OHe⁹⁺ at a bond length of 0.1: bounding the mean distance from the nucleus of charge 8 from both sides by a moment bootstrap

An electron moves around two fixed nuclei on the z axis: A, of charge 8, at z = −0.05, and B, of charge 2, at z = 0.05. Its distances are a from A and b from B. E is the ground-state energy. In atomic units, without the constant Coulomb energy between A and B,
  H = −∇²/2 + V, with V = −8/a − 2/b.
Take it as known from a trial state that E ≤ −45.7273. The trial state's other means are not bounds, however. The task is to bound the mean distance from the nucleus of charge 8 in the exact state, without a basis set.

The configurations are |a − b| ≤ 0.1 ≤ a + b. Let c = (a² + b² − 0.01)/(2ab), the cosine of the angle between the directions to A and B. The lowest state is unique and has no nodes, so it is a function of a and b. With Δ = ∇²,
  |∇a|² = 1, |∇b|² = 1, ∇a·∇b = c, Δa = 2/a, Δb = 2/b.
The quantity to bound is the mean of O = a. In the trial state, which comes from a large variational calculation, this mean is about 0.1643 (computed).

Let ψ be the lowest state, ⟨X⟩ the mean of X with weight |ψ|², and g = ∇ ln ψ. For any function f, ⟨f(H − E)⟩ = 0, which after integrating by parts reads
  ⟨f|g|²/2 + f(V − E) − Δf/4⟩ = 0.
For any vector field Y, integrating by parts gives
  ⟨Y·g + div Y/2⟩ = 0,
where div(h∇v) = ∇h·∇v + hΔv. Here Y and ∇f must stay bounded near the charges, have no jumps, and grow at most like a power, so that no boundary term is left. The bootstrap keeps a few of these identities, forgets that they come from a wave function, and allows any probability distribution of the configuration and of g that satisfies them. The bound is the most extreme mean of any allowed distribution. An identity that this distribution already satisfies can't improve it alone. One that it violates may not either, if other distributions tie with it. To prove a bound, add the identities with multipliers, so that f and Y become sums. Completing the square in g gives
  ⟨f(V − E) − Δf/4 + div Y/2 − |Y|²/(2f)⟩ ≤ 0, provided that f ≥ 0.
As f ≥ 0, this stays true with E raised to −45.7273. Call the function in these brackets U. Then if O + U ≥ C everywhere, ⟨O⟩ ≥ C, and if O − U ≤ C everywhere, ⟨O⟩ ≤ C. “Proved” means that this was verified rigorously for all configurations by Bernstein subdivision. Proved bounds are rounded outwards. Limits are for ε → 0⁺, and a vanishing probability can still add to a mean that is large there. The distributions are rounded, so they meet even the kept identities only to within about 3% of their terms.

Each round scans a list of 26 simple identities (27 for the upper bound) for single additions, taking each f with its matching Y. It also looks for groups, by adding all the identities up to some degree and, if they gain, dropping the least useful in turn. It sets aside additions that gain too little, are numerically doubtful, or would bring more than 6 new identities or 14 in all. Of the rest it keeps the one with the largest estimate of ln(old gap/new gap)/(n + 1), even if another has a better bound. Here n is the number of identities added, and the gap is to the trial state's mean of O. Any other additions shown are picked afterwards, and only if their bounds are worse and don't nearly tie. The tests on the distributions also come afterwards, and play no part in the choice.

First the lower bound. Start with (1), (2) and (3):
  (1) f = 1: ⟨|g|²⟩/2 − 8⟨1/a⟩ − 2⟨1/b⟩ − E = 0.
  (2) Y = ∇a: ⟨∇a·g⟩ + ⟨1/a⟩ = 0.
  (3) Y = ∇b: ⟨∇b·g⟩ + ⟨1/b⟩ = 0.
With f = 0.002 and Y = 0.02∇a + 0.004∇b, ⟨O⟩ ≥ 0.073 is proved.

Round 1. Some of the candidate identities:
  (4) f = b: ⟨b|g|²⟩/2 − ⟨1/b⟩/2 − 2 − 8⟨b/a⟩ − E⟨b⟩ = 0.
  (5) Y = b∇a: ⟨b∇a·g⟩ + ⟨b/a⟩ + ⟨c⟩/2 = 0.
  (6) f = a: ⟨a|g|²⟩/2 − ⟨1/a⟩/2 − 8 − 2⟨a/b⟩ − E⟨a⟩ = 0.
  (7) Y = a∇a: ⟨a∇a·g⟩ + 3/2 = 0.
  (8) Y = a∇b: ⟨a∇b·g⟩ + ⟨a/b⟩ + ⟨c⟩/2 = 0.
  (9) Y = b∇b: ⟨b∇b·g⟩ + 3/2 = 0.
  (10) f = ab: ⟨ab|g|²⟩/2 − ⟨a/b⟩/2 − ⟨b/a⟩/2 − 2⟨a⟩ − 8⟨b⟩ − ⟨c⟩/2 − E⟨ab⟩ = 0.
  (11) Y = ab∇a: ⟨ab∇a·g⟩ + 3⟨b⟩/2 + ⟨ac⟩/2 = 0.
  (12) Y = ab∇b: ⟨ab∇b·g⟩ + 3⟨a⟩/2 + ⟨bc⟩/2 = 0.
  (13) f = a²: ⟨a²|g|²⟩/2 − 3/2 − 2⟨a²/b⟩ − 8⟨a⟩ − E⟨a²⟩ = 0.
  (14) Y = a²∇a: ⟨a²∇a·g⟩ + 2⟨a⟩ = 0.
  (15) Y = a²∇b: ⟨a²∇b·g⟩ + ⟨a²/b⟩ + ⟨ac⟩ = 0.
Adding identities to those kept so far would give (computed):
  (6), (7) and (8): ⟨O⟩ ≥ 0.107
  (4), (5) and (9): ⟨O⟩ ≥ 0.129
  (10), (11) and (12): ⟨O⟩ ≥ 0.099
  (13), (14) and (15): ⟨O⟩ ≥ 0.083
Keep (4), (5) and (9). Leaving one of them out would give, for example (computed):
  (4) and (5) alone: ⟨O⟩ ≥ 0.113
  (4) and (9) alone: ⟨O⟩ ≥ 0.085
With f = 0.0156 + 0.0155b and Y = (0.109 + 0.3b)∇a + (0.043 − 0.07b)∇b, ⟨O⟩ ≥ 0.128 is proved.
The allowed distribution with the smallest ⟨O⟩ is about this one (computed), which no wave function has:
  probability 0.856 at a = 0.095, b = 0.14 (on the side of A), with g = −8.5∇a − 1.9∇b
  probability 0.09 at a = 0.148, b = 0.048 (on the axis, on the side of B), with g = −7.55∇a − 2.43∇b
  probability 0.054 at a = 0.19, b = 0.29 (on the axis, on the side of A), with g = −9.75∇a − 1.1∇b
  probability 0.024ε at a = 1/ε, b = 1/ε + 0.1 (far away, on the axis, on the side of A), with g = −19.4∇a + 4.5∇b

Round 2. Some of the candidate identities, tested on this distribution with E = −45.7273:
  (10) as above.
    Here the left side tends to +∞.
  (11) as above.
    Here the left side tends to −∞.
  (6) as above.
    Here the left side is 7.94 − 4.95 − 8.00 − 1.79 + 5.89 ≈ −0.91.
  (7) as above.
    Here the left side is −1.40 + 1.50 ≈ 0.10.
  (8) as above.
    Here the left side is −1.24 + 0.89 + 0.37 ≈ 0.02.
  (12) as above.
    Here the left side tends to −∞.
Adding identities to those kept so far would give (computed):
  (6), (7) and (8): ⟨O⟩ ≥ 0.133
  (8): ⟨O⟩ ≥ 0.131
  (10), (11) and (12): ⟨O⟩ ≥ 0.141
Keep (10), (11) and (12). Leaving one of them out would give, for example (computed):
  (10) and (11) alone: ⟨O⟩ ≥ 0.136
  (10) and (12) alone: ⟨O⟩ ≥ 0.137
With f = 0.01467 − 0.012b + 0.004ab and Y = (0.101 + 0.07b + 0.27ab)∇a + (0.027 − 0.07b − 0.3ab)∇b, ⟨O⟩ ≥ 0.14 is proved.
The allowed distribution with the smallest ⟨O⟩ is about this one (computed), which no wave function has:
  probability 0.7 at a = 0.106, b = 0.136 (on the side of A), with g = −8.74∇a − ∇b
  probability 0.19 at a = 0.272, b = 0.356 (on the side of A), with g = −14.1∇a + 2.5∇b
  probability 0.11 at a = 0.144, b = 0.044 (on the axis, on the side of B), with g = −7.47∇a − 1.6∇b
  probability 1.8ε at a = ε, b = 0.1 + ε (at A), with g = −8.02∇a − 1.5∇b

Round 3. Some of the candidate identities, tested on this distribution with E = −45.7273:
  (16) f = ab²: ⟨ab²|g|²⟩/2 − 3⟨a⟩/2 − ⟨b²/a⟩/2 − 2⟨ab⟩ − 8⟨b²⟩ − ⟨bc⟩ − E⟨ab²⟩ = 0.
    Here the left side is 0.507 − 0.213 − 0.115 − 0.058 − 0.298 − 0.137 + 0.364 ≈ 0.050.
  (17) Y = ab²∇a: ⟨ab²∇a·g⟩ + 3⟨b²⟩/2 + ⟨abc⟩ = 0.
    Here the left side is −0.0894 + 0.0559 + 0.0257 ≈ −0.0078.
  (13) as above.
    Here the left side is 1.40 − 1.50 − 0.30 − 1.13 + 1.11 ≈ −0.42.
  (14) as above.
    Here the left side is −0.258 + 0.283 ≈ 0.025.
  (15) as above.
    Here the left side is −0.236 + 0.149 + 0.118 ≈ 0.031.
  (18) Y = ab²∇b: ⟨ab²∇b·g⟩ + 2⟨ab⟩ + ⟨b²c⟩/2 = 0.
    Here the left side is −0.0844 + 0.0584 + 0.0164 ≈ −0.0096.
  (6) as above.
    Here the left side is 7.47 − 4.93 − 8.00 − 2.10 + 6.48 ≈ −1.08.
  (7) as above.
    Here the left side is −1.44 + 1.50 ≈ 0.06.
  (8) as above.
    Here the left side is −1.25 + 1.05 + 0.39 ≈ 0.19.
Adding identities to those kept so far would give (computed):
  (13), (14) and (15): ⟨O⟩ ≥ 0.1474
  (6), (7) and (8): ⟨O⟩ ≥ 0.1559
  (8): ⟨O⟩ ≥ 0.1497
  (16), (17) and (18): ⟨O⟩ ≥ 0.1580
Keep (16), (17) and (18). Leaving one of them out would give, for example (computed):
  (16) and (17) alone: ⟨O⟩ ≥ 0.1554
  (16) and (18) alone: ⟨O⟩ ≥ 0.1571
With f = 0.017794 + 0.0172b − 0.188ab + 0.22ab² and Y = (0.1312 + 0.17b − ab + 0.8ab²)∇a + (0.0362 − 0.026b − 0.6ab + 1.2ab²)∇b, ⟨O⟩ ≥ 0.1578 is proved.
The allowed distribution with the smallest ⟨O⟩ is about this one (computed), which no wave function has:
  probability 0.366 at a = 0.23, b = 0.22 (on the side of B), with g = −8.74∇a − 0.93∇b
  probability 0.27 at a = 0.059, b = 0.096 (on the side of A), with g = −7.69∇a − 1.7∇b
  probability 0.2 at a = 0.168, b = 0.268 (on the axis, on the side of A), with g = −8.52∇a − ∇b
  probability 0.12 at a = 0.154, b = 0.054 (on the axis, on the side of B), with g = −7.67∇a − 1.8∇b
  probability 0.036 at a = 0.033, b = 0.133 (on the axis, on the side of A), with g = −7.73∇a − 1.6∇b
  probability 0.008 at a = 0.6, b = 0.5 (on the axis, on the side of B), with g = −12.1∇a − 7.75∇b

Round 4. Some of the candidate identities, tested on this distribution with E = −45.7273:
  (19) Y = a³∇a: ⟨a³∇a·g⟩ + 5⟨a²⟩/2 = 0.
    Here the left side is −0.0906 + 0.0793 ≈ −0.0113.
  (20) Y = b²∇a: ⟨b²∇a·g⟩ + ⟨b²/a⟩ + ⟨bc⟩ = 0.
    Here the left side is −0.376 + 0.230 + 0.148 ≈ 0.002.
  (8) as above.
    Here the left side is −1.40 + 1.03 + 0.38 ≈ 0.01.
Adding identities to those kept so far would give (computed):
  (19): ⟨O⟩ ≥ 0.1591
  (20): ⟨O⟩ ≥ 0.1583
  (8): ⟨O⟩ ≥ 0.1582
Keep (19). With f = 0.018544 + 0.0214b − 0.22ab + 0.27ab² and Y = (0.1388 + 0.18b − 1.3ab − 0.17a³ + 1.4ab²)∇a + (0.0379 − 0.025b − 0.54ab + 1.3ab²)∇b, ⟨O⟩ ≥ 0.1588 is proved.

Now the upper bound. Start with (1), (2) and (3).
No bound is found with these alone, so the search first adds (13), (14) and (15).
With f = 0.000449 + 0.1096a² and Y = (0.0036 + 0.829a²)∇a + (0.0009 + 0.219a²)∇b, ⟨O⟩ ≤ 0.16632 is proved.
The allowed distribution with the largest ⟨O⟩ is about this one (computed), which no wave function has:
  probability 0.246 at a = 0.244, b = 0.344 (on the axis, on the side of A), with g = −7.59∇a − 2∇b
  probability 0.24 at a = 0.24, b = 0.14 (on the axis, on the side of B), with g = −7.59∇a − 2∇b
  probability 0.18 at a = 0.053, b = 0.153 (on the axis, on the side of A), with g = −7.83∇a − 2∇b
  probability 0.14 at a = 0.066, b = 0.05 (on the side of B), with g = −7.78∇a − 2∇b
  probability 0.13 at a = 0.2, b = 0.3 (on the axis, on the side of A), with g = −7.61∇a − 2∇b
  probability 0.064 at a = 0.066, b = 0.082 (on the side of A), with g = −7.78∇a − 2∇b

Round 1. Some of the candidate identities, tested on this distribution with E = −45.7273:
  (4) as above.
    Here the left side is 8.9 − 3.8 − 2.0 − 11.1 + 9.0 ≈ 1.0.
  (20) as above.
    Here the left side is −0.484 + 0.289 + 0.182 ≈ −0.013.
  (21) Y = b²∇b: ⟨b²∇b·g⟩ + 2⟨b⟩ = 0.
    Here the left side is −0.479 + 0.394 ≈ −0.085.
  (10) as above.
    Here the left side is 1.77 − 0.49 − 0.69 − 0.33 − 1.58 − 0.37 + 1.77 ≈ 0.08.
  (11) as above.
    Here the left side is −0.371 + 0.296 + 0.075 ≈ 0.000.
  (6) as above.
    Here the left side is 7.44 − 4.57 − 8.00 − 1.94 + 7.62 ≈ 0.55.
  (7) as above.
    Here the left side is −1.57 + 1.50 ≈ −0.07.
  (8) as above.
    Here the left side is −1.47 + 0.97 + 0.37 ≈ −0.13.
Adding identities to those kept so far would give (computed):
  (4), (10), (11), (20) and (21): ⟨O⟩ ≤ 0.16508
  (6), (7) and (8): ⟨O⟩ ≤ 0.16599
  (11): no gain (meaning under about 1% of what is left to gain)
Keep (4), (10), (11), (20) and (21). Leaving one of them out would give, for example (computed):
  (4), (11), (20) and (21) alone: ⟨O⟩ ≤ 0.16550
With f = 0.000803 + 0.0002b + 0.1187a² − 0.014ab and Y = (0.00637 + 0.87a² + 0.01ab − 0.046b²)∇a + (0.00159 + 0.188a² − 0.026b²)∇b, ⟨O⟩ ≤ 0.16512 is proved.
The allowed distribution with the largest ⟨O⟩ is left out, because once rounded it would make an addition that gains look useless.

Round 2. Some of the candidate identities:
  (22) f = a³: ⟨a³|g|²⟩/2 − 3⟨a⟩ − 2⟨a³/b⟩ − 8⟨a²⟩ − E⟨a³⟩ = 0.
  (23) Y = a³∇b: ⟨a³∇b·g⟩ + ⟨a³/b⟩ + 3⟨a²c⟩/2 = 0.
Adding identities to those kept so far would give (computed):
  (19), (22) and (23): ⟨O⟩ ≤ 0.16475
  (5): ⟨O⟩ ≤ 0.16507
  (6), (7) and (8): ⟨O⟩ ≤ 0.16494
Keep (19), (22) and (23). Leaving one of them out would give, for example (computed):
  (19) and (22) alone: no gain
  (22) and (23) alone: no gain
With f = 0.0000156 + 0.0001b + 0.112393a² − 0.006ab and Y = (0.00014 + 0.966a² − 0.04ab − 0.017b² − 0.45a³)∇a + (0.0004 + 0.1184a² − 0.013b² + 0.45a³)∇b, ⟨O⟩ ≤ 0.16478 is proved.

Together, 0.1588 ≤ ⟨O⟩ ≤ 0.16478.